Choosing moments to bound the energy of an acyclic C₁₂H₁₄ non-Kekulé diradical in the Pariser–Parr–Pople model

The molecule is C₁₂H₁₄, with the SMILES [CH2]C(=C)C=CC=CC([CH2])=CC=C. Its 12 carbons, numbered in that order, have one π orbital each, and the 11 bonds are 1–2–3, 4–5–6–7–8–9, 10–11–12, 2–4 and 8–10. The Hamiltonian is H = −t Σ hᵢⱼ + U Σ nᵢ↑nᵢ↓ + Σ Vᵢⱼ(nᵢ − 1)(nⱼ − 1), where hᵢⱼ = Σσ (c†ᵢσ cⱼσ + h.c.) hops along a bond. Here t = 2.4 eV and U = 11.13 eV. The geometry is idealized as flat, with bonds of 1.4 Å and 120° angles; 1–2–4–5, 2–4–5–6, 4–5–6–7, 5–6–7–8, 6–7–8–10, 7–8–10–11 and 8–10–11–12 are trans. The last sum has each pair of atoms once. At r Å apart, Vᵢⱼ is the Mataga–Nishimoto form U/(1 + Ur/14.4) rounded to 0.01 eV, which at the shortest distances gives 5.35 eV at 1.40 Å, 3.87 eV at 2.425 Å and 3.52 eV at 2.80 Å.

E₀ is the lowest energy of this finite lattice model with 12 π electrons. Which of 10 families of constraints raise a lower bound on it most cheaply?

Bounds are rounded outwards (lower ones down, upper ones up). Unless stated otherwise, gaps and percentages come from the printed numbers.

The Hückel levels are ±4.907, ±4.482, ±3.394, ±2.578, ±1.014 and 0 (twice) eV, so 12 free electrons leave an open shell, with two in the two orbitals at 0 eV, at a total of −32.75 eV. With the interaction, the best determinant found, which breaks spin symmetry with |n↑ − n↓| up to 0.79, gives E₀ ≤ −17.648 eV, and a Lanczos vector of spin 0 over 853,776 determinants gives E₀ ≤ −19.607 eV. Their difference, 1.959 eV, serves as the correlation energy.

A ground state makes the matrix ⟨A†B⟩ positive semidefinite for A, B in any list of operators, and has ⟨A†(Σnᵢ − 12)⟩ = 0, so the least ⟨H⟩ under these conditions is a lower bound. The first list has 1, cᵢσ, nᵢ, nᵢ↑nᵢ↓, cᵢ↑cᵢ↓, the spins Sᵢ and their adjoints. Averaging over spin rotations and particle–hole conjugation leaves 312 unknown moments, and the bound is −32.750 eV, which up to rounding is no better than dropping the interaction. No state has the optimal moments found. They make atom 2 empty, single and double with probabilities p₀ = 0.000, p₁ = 1.000 and p₂ = 0.000, for which Cauchy–Schwarz limits √(⟨h₁₂⟩² + ⟨h₂₃⟩² + ⟨h₂₄⟩²) to √(8p₁)(√p₀ + √p₂) = 0.00, yet they have √(1.283² + 1.283² + 0.828²) = 1.99.

At atom 2 the equations of motion are
  [c₂↑, H] = −2.4c₁↑ − 2.4c₃↑ − 2.4c₄↑ + 11.13n₂↓c₂↑ + φc₂↑,
  [n₂↓c₂↑, H] = 11.13n₂↓c₂↑ + φn₂↓c₂↑ − 2.4(n₂↓c₁↑ − S⁻₂c₁↓ + c†₁↓c₂↑c₂↓) − 2.4(n₂↓c₃↑ − S⁻₂c₃↓ + c†₃↓c₂↑c₂↓) − 2.4(n₂↓c₄↑ − S⁻₂c₄↓ + c†₄↓c₂↑c₂↓),
where φ = 5.35(n₁ − 1) + 5.35(n₃ − 1) + 5.35(n₄ − 1) + 3.87(n₅ − 1) + … is the potential of the other atoms.
They suggest some of these 10 candidates, each taken together with adjoints, spin-rotated images and i ↔ j:
- Hubbard operators: nᵢ↓cᵢ↑ on the 12 atoms
- bond hops: c†ᵢσ cⱼσ′ on the 11 bonds
- bond pairs: cᵢσ cⱼσ′ on the 11 bonds
- spin-dressed electrons: Sᶻᵢcⱼ↑ + S⁻ᵢcⱼ↓ on the 11 bonds
- charge-dressed electrons: nᵢcⱼ↑ on the 11 bonds
- assisted hops: Σσ (nᵢ,−σ − ½)c†ᵢσ cⱼσ on the 11 bonds
- distant charge dressings: nᵢcₖ↑ on the 12 pairs i, k two bonds apart
- two-site density matrices: ρ ⪰ 0 on the 11 bonds
- three-site density matrices: ρ ⪰ 0 on the 12 connected triples
- stationarity conditions: ⟨[H, A†B]⟩ = 0, true of any eigenstate, for A and B of the form cᵢ↑ or nᵢ↓cᵢ↑

Each round tries every candidate left. The table gives the share of the remaining gap that it closes, and in brackets the moments that it adds. Of those that close at least 2% and a third of the round's largest share, the best per added moment is kept. A row ends when its family is kept. We stop after six rounds. Figures for sets whose bounds aren't printed use unrounded values.

candidate | round 1 | round 2 | round 3 | round 4 | round 5 | round 6
Hubbard operators | 73% (96) | 62% (85)
bond hops | 86% (318) | 81% (318) | 51% (318)
bond pairs | 44% (110) | 22% (110) | 0% (110) | 7% (86) | 8% (86) | 1% (86)
spin-dressed electrons | 0% (219) | 43% (208) | 40% (318) | 49% (306)
charge-dressed electrons | 53% (219) | 32% (208) | 34% (318) | 12% (306) | 14% (478) | 9% (430)
assisted hops | 40% (647) | 25% (636) | 6% (636) | 14% (612) | 16% (612) | 10% (516)
distant charge dressings | 0% (249) | 4% (249) | 20% (369) | 3% (369) | 8% (589) | 7% (541)
two-site density matrices | 32% (11)
three-site density matrices | 68% (443) | 54% (432) | 34% (408) | 33% (348) | 38% (300)
stationarity conditions | 0% (132) | 0% (132) | 0% (132) | 0% (132) | 0% (132) | 0% (132)

round | added | moments | largest block | seconds for the kept set | E₀ ≥ | gap/correlation energy
1 | two-site density matrices | 323 | 13 | 0.3 | −28.546 | 456%
2 | Hubbard operators | 408 | 24 | 0.3 | −22.976 | 172%
3 | bond hops | 726 | 24 | 0.7 | −21.257 | 84%
4 | spin-dressed electrons | 1032 | 46 | 1.1 | −20.443 | 43%
5 | three-site density matrices | 1332 | 46 | 2.9 | −20.125 | 26%
6 | charge-dressed electrons | 1762 | 68 | 5.4 | −20.079 | 24%

The spin-dressed electrons work together with the two-site density matrices: they raise the bound by under 0.001 eV in round 1, but by 3.814 eV in round 2. Once the Hubbard operators are in, the gain from bond hops falls from 7.202 eV to 1.719 eV. Leaving one family out of the final set multiplies its gap by 1.00 (two-site density matrices), 1.21 (Hubbard operators), 1.98 (bond hops), 2.2 (spin-dressed electrons), 1.53 (three-site density matrices) and 1.10 (charge-dressed electrons).

Here are some uncertified moments of the optima found, beside the trial state's. Some spin correlations are left out.

moment | round 1 | round 2 | round 6 | trial state
⟨n₁↑n₁↓⟩ | 0.043 | 0.065 | 0.083 | 0.085
⟨n₂↑n₂↓⟩ | 0.053 | 0.167 | 0.168 | 0.169
⟨n₃↑n₃↓⟩ | 0.050 | 0.068 | 0.084 | 0.086
⟨n₄↑n₄↓⟩ | 0.061 | 0.133 | 0.137 | 0.140
⟨n₅↑n₅↓⟩ | 0.061 | 0.149 | 0.144 | 0.148
⟨h₁₂⟩ | 1.107 | 1.160 | 1.114 | 1.135
⟨h₂₃⟩ | 1.198 | 1.177 | 1.120 | 1.143
⟨h₂₄⟩ | 1.137 | 0.876 | 0.826 | 0.741
⟨h₄₅⟩ | 1.305 | 1.359 | 1.367 | 1.411
⟨h₅₆⟩ | 1.303 | 1.066 | 0.942 | 0.870
⟨S₁·S₂⟩ | – | – | −0.278 | −0.286
⟨S₂·S₃⟩ | – | – | −0.278 | −0.288
⟨S₂·S₄⟩ | – | – | −0.157 | −0.116
⟨S₄·S₅⟩ | – | – | −0.387 | −0.394

The mean occupations per one-electron orbital, each rounded on its own, are:

level | round 1 | round 2 | round 6 | trial state
−4.907 | 1.992 | 1.969 | 1.930 | 1.930
−4.482 | 1.991 | 1.961 | 1.921 | 1.915
−3.394 | 1.987 | 1.936 | 1.890 | 1.883
−2.578 | 1.964 | 1.891 | 1.845 | 1.833
−1.014 | 1.961 | 1.651 | 1.702 | 1.679
0.000 | 1.000 | 1.000 | 1.000 | 1.000
1.014 | 0.039 | 0.349 | 0.298 | 0.321
2.578 | 0.036 | 0.109 | 0.155 | 0.167
3.394 | 0.013 | 0.064 | 0.110 | 0.117
4.482 | 0.009 | 0.039 | 0.079 | 0.085
4.907 | 0.008 | 0.031 | 0.070 | 0.070

With the multipliers checked in interval arithmetic, the families kept give −20.079 ≤ E₀ ≤ −19.607 eV. For the plain Hubbard model on the same graph, in units of t, here is the bracket with the first list and Hubbard operators, and the share of it that one more family closes.

model | Hubbard, U = 1t | Hubbard, U = 2t | Hubbard, U = 4t
E₀ ≤ | −11.104 | −9.050 | −6.215
E₀ ≥ | −11.448 | −9.755 | −7.360
bond hops | 1% | 9% | 14%
bond pairs | 0% | 0% | 0%
spin-dressed electrons | 60% | 59% | 57%
charge-dressed electrons | 14% | 17% | 20%
assisted hops | 0% | 0% | 0%
distant charge dressings | 19% | 11% | 5%
two-site density matrices | 0% | 0% | 0%
three-site density matrices | 36% | 32% | 35%
stationarity conditions | 0% | 0% | 0%